Testing a bound from the variance for a particle on the 4-sphere

(a) A particle on the unit 4-sphere has H = −∇² + V with V = (1/2) cos θ + (1/4) cos²θ (ħ²/2m = 1), where θ is the angle from a pole. E₀ is its lowest energy. The ground state has no node, so work among functions of θ alone. Here ∇²ψ = ψ″ + 3ψ′ cot θ, with weight sin³θ. With c = cos θ ∈ [−1, 1], V = c²/4 + c/2. The state ψ = 1 − c/2 has mean energy η and variance σ². Let C = η − σ²/4, which is Temple's formula with the free problem's first spacing. Prove or refute the claim E₀ ≥ C.
(b) A particle on the unit 4-sphere has H = −∇² + V with V = 2 cos θ + (1/4) cos²θ (ħ²/2m = 1), where θ is the angle from a pole. With c = cos θ ∈ [−1, 1], V = c²/4 + 2c. Let C = η − σ. The rest is as in (a).
(c) A particle on the unit 4-sphere has H = −∇² + V with V = 9 cos θ + (1/4) cos²θ (ħ²/2m = 1), where θ is the angle from a pole. With c = cos θ ∈ [−1, 1], V = c²/4 + 9c. Let C = η − σ. The rest is as in (a).

Bounds are rounded outwards (lower ones down, upper ones up), energy variances are rounded up, and in the proof C is rounded towards E₀. Gaps and percentages come from the rounded numbers as printed.

(a) For ψ = 1 − c/2, Hψ = −c³/8 − 3c/2. Averaging over the normalized measure, ⟨cⁿ⁺²⟩/⟨cⁿ⟩ = (n + 1)/(n + 5) and odd moments vanish, so ⟨c²⟩ = 1/5, ⟨c⁴⟩ = 3/35 and ⟨c⁶⟩ = 1/21. Then
  ‖ψ‖² = ⟨c²/4 − c + 1⟩ = 1/20 + 1 = 21/20
  (ψ, Hψ) = ⟨c⁴/16 − c³/8 + 3c²/4 − 3c/2⟩ = 3/560 + 3/20 = 87/560
  ‖Hψ‖² = ⟨c⁶/64 + 3c⁴/8 + 9c²/4⟩ = 1/1344 + 9/280 + 9/20 = 649/1344
so η = (87/560)/(21/20) = 29/196 and σ² = (649/1344)/(21/20) − (29/196)² < 0.439. Exactly, σ² = 37859/86436, so C = 29/196 − (37859/86436)/4 > 0.03845. Temple's inequality would need a proof that the rest of the spectrum in this sector lies above 29/196 + 4 = 813/196.

Take ψ = 1 − c/8, so that ψ′ = (1/8) sin θ. Averaging over the normalized measure, ⟨cⁿ⁺²⟩/⟨cⁿ⟩ = (n + 1)/(n + 5) and odd moments vanish, so ⟨c²⟩ = 1/5 and ⟨c⁴⟩ = 3/35. Then
  norm = ⟨c²/64 − c/4 + 1⟩ = 1/320 + 1 = 321/320
  kinetic = ⟨−c²/64 + 1/64⟩ = −1/320 + 1/64 = 1/80
  potential = ⟨c⁴/256 − 7c³/128 + c²/8 + c/2⟩ = 3/8960 + 1/40 = 227/8960
and E₀ ≤ (1/80 + 227/8960)/(321/320) = 113/2996 < 0.03772. That is less than C, so the claim is false.

A valid lower bound. For real W(θ), integrating ‖ψ′ + Wψ‖² by parts gives H = A†A + U, with A = d/dθ + W and U = V + div W − W², where div W = W′ + 3W cot θ. As A†A ≥ 0, E₀ ≥ inf U, and a number lies under U if the difference can be written with no negative term. With W = a sin θ, U = (a² + 1/4)c² + (4a + 1/2)c − a², and inf U is largest near a = −0.117. For W = −(1/8) sin θ,
  div W = −c/2 and W² = 1/64 − c²/64
  U = 17c²/64 − 1/64
  U + 1/64 = 17c²/64 ≥ 0
so E₀ ≥ −1/64 > −0.01563.

So −0.01563 ≤ E₀ ≤ 0.03772, a gap of 19% of the zero-point energy (0.288). Numerically (uncertified) E₀ ≈ 0.037551. On the same scale the lower bound misses it by 18%, and the upper by 0.059%. C ≈ 0.038459 lies above the numerical E₀ by 0.32% of that scale. The next level in this sector is near 4.11, against η ≈ 0.148.

(b) For ψ = 1 − c/2, Hψ = −c³/8 − 3c²/4. Averaging over the normalized measure, ⟨cⁿ⁺²⟩/⟨cⁿ⟩ = (n + 1)/(n + 5) and odd moments vanish, so ⟨c²⟩ = 1/5, ⟨c⁴⟩ = 3/35 and ⟨c⁶⟩ = 1/21. Then
  ‖ψ‖² = ⟨c²/4 − c + 1⟩ = 1/20 + 1 = 21/20
  (ψ, Hψ) = ⟨c⁴/16 + c³/4 − 3c²/4⟩ = 3/560 − 3/20 = −81/560
  ‖Hψ‖² = ⟨c⁶/64 + 3c⁵/16 + 9c⁴/16⟩ = 1/1344 + 27/560 = 47/960
so η = (−81/560)/(21/20) = −27/196 and σ² = (47/960)/(21/20) − (27/196)² < 0.0277. Exactly, σ² = 1195/43218, so C = −27/196 − √(1195/43218) < −0.3040. Some point of the spectrum lies within σ of η, but it need not be the lowest.

With W = a sin θ, U = (a² + 1/4)c² + (4a + 2)c − a², and inf U is largest near a = −0.451. For W = −(1/2) sin θ,
  div W = −2c and W² = 1/4 − c²/4
  U = c²/2 − 1/4
  U + 1/4 = c²/2 ≥ 0
so E₀ ≥ −1/4 = −0.25. That exceeds C, so the claim is true here. From above, E₀ ≤ η.

So −0.2500 ≤ E₀ ≤ −0.1377, a gap of 7.0% of the zero-point energy (1.61). Numerically (uncertified) E₀ ≈ −0.14052. On the same scale the lower bound misses it by 6.8%, and the upper by 0.18%. C ≈ −0.30404 lies below the numerical E₀ by 10% of that scale. The next level in this sector is near 4.14, against η ≈ −0.138.

(c) For ψ = 1 − c/2, (H + 1)ψ = −c³/8 − 17c²/4 + 13c/2 + 1. Averaging over the normalized measure, ⟨cⁿ⁺²⟩/⟨cⁿ⟩ = (n + 1)/(n + 5) and odd moments vanish, so ⟨c²⟩ = 1/5, ⟨c⁴⟩ = 3/35 and ⟨c⁶⟩ = 1/21. Then
  ‖ψ‖² = ⟨c²/4 − c + 1⟩ = 1/20 + 1 = 21/20
  (ψ, (H + 1)ψ) = ⟨c⁴/16 + 2c³ − 15c²/2 + 6c + 1⟩ = 3/560 − 3/2 + 1 = −277/560
  ‖(H + 1)ψ‖² = ⟨c⁶/64 + 17c⁵/16 + 263c⁴/16 − 111c³/2 + 135c²/4 + 13c + 1⟩ = 1/1344 + 789/560 + 27/4 + 1 = 61553/6720
so η = −1 + (−277/560)/(21/20) = −865/588 and σ² = (61553/6720)/(21/20) − (277/588)² < 8.51. Exactly, σ² = 367421/43218, so C = −865/588 − √(367421/43218) < −4.38.

With W = a sin θ, U = (a² + 1/4)c² + (4a + 9)c − a², and inf U is largest near a = −1.54. For W = −(3/2) sin θ,
  div W = −6c and W² = 9/4 − 9c²/4
  U = 5c²/2 + 3c − 9/4
  U + 19/6 = 5c²/2 + 3c + 11/12 = (5/2)(c + 3/5)² + 1/60 ≥ 0
so E₀ ≥ −19/6 > −3.17. That exceeds C, so the claim is true here.

Upper bound. The mean energy of any trial state is at least E₀. Take ψ = 1 − c, so that ψ′ = sin θ. Averaging over the normalized measure, ⟨cⁿ⁺²⟩/⟨cⁿ⟩ = (n + 1)/(n + 5) and odd moments vanish, so ⟨c²⟩ = 1/5 and ⟨c⁴⟩ = 3/35. Then
  norm = ⟨c² − 2c + 1⟩ = 1/5 + 1 = 6/5
  kinetic = ⟨−c² + 1⟩ = −1/5 + 1 = 4/5
  potential = ⟨c⁴/4 + 17c³/2 − 71c²/4 + 9c⟩ = 3/140 − 71/20 = −247/70
and E₀ ≤ (4/5 − 247/70)/(6/5) = −191/84 < −2.27.

A more flexible state does better. Take ψ = 1 − 2c + 3c²/2, so that ψ′ = (2 − 3c) sin θ. With ⟨c⁶⟩ = 1/21 as well,
  norm = ⟨9c⁴/4 − 6c³ + 7c² − 4c + 1⟩ = 27/140 + 7/5 + 1 = 363/140
  kinetic = ⟨−9c⁴ + 12c³ + 5c² − 12c + 4⟩ = −27/35 + 1 + 4 = 148/35
  potential = ⟨9c⁶/16 + 75c⁵/4 − 209c⁴/4 + 62c³ − 143c²/4 + 9c⟩ = 3/112 − 627/140 − 143/20 = −6497/560
and E₀ ≤ (148/35 − 6497/560)/(363/140) = −4129/1452 < −2.84.

So −3.17 ≤ E₀ ≤ −2.84, a gap of 5.6% of the zero-point energy (5.86). Numerically (uncertified) E₀ ≈ −2.886. On the same scale the lower bound misses it by 4.8%, and the upper bounds −2.27 and −2.84 by 11% and 0.78%. C ≈ −4.387 lies below the numerical E₀ by 26% of that scale. The next level in this sector is near 4.06, against η ≈ −1.47.